Frustration among eight commuting Pauli strings on four qubits

Each site has a spin ½ with Pauli matrices X, Y, Z, and a string is a product of these. Using the relations among its commuting terms, find the lowest eigenvalue E₀ of
  (a) H = 2X₁Y₂ − X₁X₃ + 2X₁Y₄ − 2Y₂X₃ − 2Y₂Y₄ + 2X₃Y₄ + 2Z₁Z₂Z₃Z₄ − X₁Y₂X₃Y₄
  (b) H = 4X₁Z₂ − 2X₁Z₃ − 4X₁Z₄ − 2Z₂Z₃ − 4Z₂Z₄ − 3Z₃Z₄ − 4Z₁X₂X₃X₄ − 3Y₁X₂Y₃X₄
  (c) H = −X₁Z₂ − X₁Z₃ − 2X₁Z₄ + 2Z₂Z₃ + Z₂Z₄ + Z₃Z₄ − X₁Z₂Z₃Z₄ − 2Z₁Y₂X₃Y₄
  (d) H = −X₁Z₂ − 2X₁Z₃ + X₁Z₄ − Z₂Z₃ − Z₂Z₄ + 2Z₃Z₄ − X₁Z₂Z₃Z₄ + 2Z₁X₂X₃X₄

(a) Give each string the sign that H favours: g₁ = −X₁Y₂, g₂ = X₁X₃, g₃ = −X₁Y₄, g₄ = Y₂X₃, g₅ = Y₂Y₄, g₆ = −X₃Y₄, g₇ = −Z₁Z₂Z₃Z₄, g₈ = X₁Y₂X₃Y₄. With the projectors uₖ = (1 − gₖ)/2,
  H = −14 + 4u₁ + 2u₂ + 4u₃ + 4u₄ + 4u₅ + 4u₆ + 4u₇ + 2u₈.

Where a product is −1, at least one factor is −1. Among the frustrated products are
  g₁g₂g₄ = (−Y₂X₃)(Y₂X₃) = −1, so u₁ + u₂ + u₄ ≥ 1
  g₄g₅g₆ = (X₃Y₄)(−X₃Y₄) = −1, so u₄ + u₅ + u₆ ≥ 1
With weights 2 and 2 they add up to 2u₁ + 2u₂ + 4u₄ + 2u₅ + 2u₆ ≥ 4. No coefficient exceeds H's, so E₀ ≥ −14 + 4 = −10.

The strings g₁, g₂, g₃ and g₇ are independent, so some state has g₁ = g₂ = g₃ = g₇ = 1. In it
  g₄ = −g₁g₂ = −1
  g₅ = g₁g₃ = 1
  g₆ = g₂g₃ = 1
  g₈ = g₁g₂g₃ = 1
It pays for g₄, and has energy −14 + 4 = −10. The bounds meet, so E₀ = −10.

(b) Let g₁ = −X₁Z₂, g₂ = X₁Z₃, g₃ = X₁Z₄, g₄ = Z₂Z₃, g₅ = Z₂Z₄, g₆ = Z₃Z₄, g₇ = Z₁X₂X₃X₄, g₈ = Y₁X₂Y₃X₄. Then
  H = −26 + 8u₁ + 4u₂ + 8u₃ + 4u₄ + 8u₅ + 6u₆ + 8u₇ + 6u₈.

Among the frustrated products are
  g₁g₂g₄ = (−Z₂Z₃)(Z₂Z₃) = −1, so u₁ + u₂ + u₄ ≥ 1
  g₁g₃g₅ = (−Z₂Z₄)(Z₂Z₄) = −1, so u₁ + u₃ + u₅ ≥ 1
With weights 4 and 4 they add up to 8u₁ + 4u₂ + 4u₃ + 4u₄ + 4u₅ ≥ 8, so E₀ ≥ −26 + 8 = −18.

The strings g₁, g₂, g₃ and g₇ are independent, so some state has g₁ = −1, g₂ = g₃ = g₇ = 1. In it
  g₄ = −g₁g₂ = 1
  g₅ = −g₁g₃ = 1
  g₆ = g₂g₃ = 1
  g₈ = g₂g₇ = 1
It pays for g₁, and has energy −26 + 8 = −18. The bounds meet, so E₀ = −18.

(c) Let g₁ = X₁Z₂, g₂ = X₁Z₃, g₃ = X₁Z₄, g₄ = −Z₂Z₃, g₅ = −Z₂Z₄, g₆ = −Z₃Z₄, g₇ = X₁Z₂Z₃Z₄, g₈ = Z₁Y₂X₃Y₄. Then
  H = −11 + 2u₁ + 2u₂ + 4u₃ + 4u₄ + 2u₅ + 2u₆ + 2u₇ + 4u₈.

Among the frustrated products are
  g₁g₂g₄ = (Z₂Z₃)(−Z₂Z₃) = −1, so u₁ + u₂ + u₄ ≥ 1
  g₁g₃g₅ = (Z₂Z₄)(−Z₂Z₄) = −1, so u₁ + u₃ + u₅ ≥ 1
  g₂g₃g₆ = (Z₃Z₄)(−Z₃Z₄) = −1, so u₂ + u₃ + u₆ ≥ 1
  g₃g₄g₇ = (−X₁Z₂Z₃Z₄)(X₁Z₂Z₃Z₄) = −1, so u₃ + u₄ + u₇ ≥ 1
  g₄g₅g₆ = (Z₃Z₄)(−Z₃Z₄) = −1, so u₄ + u₅ + u₆ ≥ 1
With weights 1, 1, 1, 2 and 1 they add up to 2u₁ + 2u₂ + 4u₃ + 4u₄ + 2u₅ + 2u₆ + 2u₇ ≥ 6, so E₀ ≥ −11 + 6 = −5.

The strings g₁, g₂, g₃ and g₈ are independent, so some state has g₁ = g₃ = g₈ = 1, g₂ = −1. In it
  g₄ = −g₁g₂ = 1
  g₅ = −g₁g₃ = −1
  g₆ = −g₂g₃ = 1
  g₇ = g₁g₂g₃ = −1
It pays for g₂, g₅ and g₇, and has energy −11 + 2 + 2 + 2 = −5. The bounds meet, so E₀ = −5.

(d) Let g₁ = X₁Z₂, g₂ = X₁Z₃, g₃ = −X₁Z₄, g₄ = Z₂Z₃, g₅ = Z₂Z₄, g₆ = −Z₃Z₄, g₇ = X₁Z₂Z₃Z₄, g₈ = −Z₁X₂X₃X₄. Then
  H = −11 + 2u₁ + 4u₂ + 2u₃ + 2u₄ + 2u₅ + 4u₆ + 2u₇ + 4u₈.

Among the frustrated products are
  g₁g₃g₅ = (−Z₂Z₄)(Z₂Z₄) = −1, so u₁ + u₃ + u₅ ≥ 1
  g₁g₆g₇ = (−X₁Z₂Z₃Z₄)(X₁Z₂Z₃Z₄) = −1, so u₁ + u₆ + u₇ ≥ 1
  g₃g₄g₇ = (−X₁Z₂Z₃Z₄)(X₁Z₂Z₃Z₄) = −1, so u₃ + u₄ + u₇ ≥ 1
  g₄g₅g₆ = (Z₃Z₄)(−Z₃Z₄) = −1, so u₄ + u₅ + u₆ ≥ 1
With weights 1, 1, 1 and 1 they add up to 2u₁ + 2u₃ + 2u₄ + 2u₅ + 2u₆ + 2u₇ ≥ 4, so E₀ ≥ −11 + 4 = −7.

The strings g₁, g₂, g₃ and g₈ are independent, so some state has g₁ = g₂ = g₃ = g₈ = 1. In it
  g₄ = g₁g₂ = 1
  g₅ = −g₁g₃ = −1
  g₆ = g₂g₃ = 1
  g₇ = −g₁g₂g₃ = −1
It pays for g₅ and g₇, and has energy −11 + 2 + 2 = −7. The bounds meet, so E₀ = −7.